Inner projections for two particles on a sphere around a magnetic monopole, with dipolar repulsion

Two charged particles on a sphere that is pierced evenly by four flux quanta have H = ½(π₁² + π₂²) + V, with V = 50/r³ along the chord r, for unit radius. The π are kinetic momenta, every Landau level is kept, and there is no Zeeman term. E is the lowest level with total angular momentum 0, whose states are spatially symmetric.

Bounds are rounded outwards (lower ones down, upper ones up). Gaps come from the printed numbers.

Write the state as f(r) times the free state in the lowest Landau level. On f, H = 2 + K + V, and means ⟨…⟩ have the weight r⁹ on [0, 2]. Here Krᵏ = ¼k(k + 10) rᵏ − k(k + 8) rᵏ⁻², so Kr = −9/r + (11/4)r and Kr² = −20 + 6r². Its levels are 0, 6, 14, 24, … ⟨Krᵏ⟩ = 0 and ⟨r⟩ = 20/11 give ⟨r⁻¹⟩ = 5/9, ⟨r²⟩ = 10/3, ⟨r³⟩ = 80/13, ⟨r⁴⟩ = 80/7, ⟨r⁵⟩ = 64/3, ⟨r⁶⟩ = 40 and ⟨r⁷⟩ = 1280/17.

Schwarz's inequality gives V ≥ |g⟩⟨g|/⟨g²/V⟩ for any g. Choosing g = (K − ε)f makes this weaker repulsion solvable: it lifts as many of K's levels above ε as the quadratic form G = ⟨fg⟩ + ⟨g²/V⟩ has negative directions. Try f = 1, with Kf = 0 and 1/V = r³/50:
⟨r³f²⟩ = ⟨r³⟩ = 80/13.
So G = (8/65)ε² − ε, negative from 0 to 8.125. K's next level is 6, so this proves only E − 2 ≥ 6.

At ε = 7.995, two levels must be lifted:
f = 1 + 0.75r − 0.69r²
g = −6.75/r + 5.805 − 3.93375r + 1.37655r²
⟨fg⟩ ≈ −0.1715
⟨g²/V⟩ ≈ 0.03992;
f = 1 − 2r + 1.1r²
g = 18/r − 29.995 + 10.49r − 2.1945r²
⟨fg⟩ ≈ −8.649084
⟨g²/V⟩ ≈ 8.648283.
G ≈ [[−0.13158, 0.000732], [0.000732, −0.000801]] is negative definite, so E − 2 ≥ 7.995. Bazley's projection on 1, 2, 4 and 8 of K's eigenfunctions gives 6.000, 7.9910, 7.9958892 and 7.995895318.

Building f from the first n of 1, r, r², …, with Rayleigh–Ritz in the same, encloses E − 2. Gaps are relative to V's shift of this level, about 8.00.
n | lower | upper | gap | time
2 | 7.977 | 8.048 | 0.89% | 10 ms
3 | 7.99569 | 7.99631 | 0.0078% | 10 ms
4 | 7.9958918 | 7.9959006 | 0.00011% | 10 ms
6 | 7.9958953199 | 7.9958953283 | 1.1×10⁻⁷% | 20 ms
So 9.9958953199 ≤ E ≤ 9.9958953283.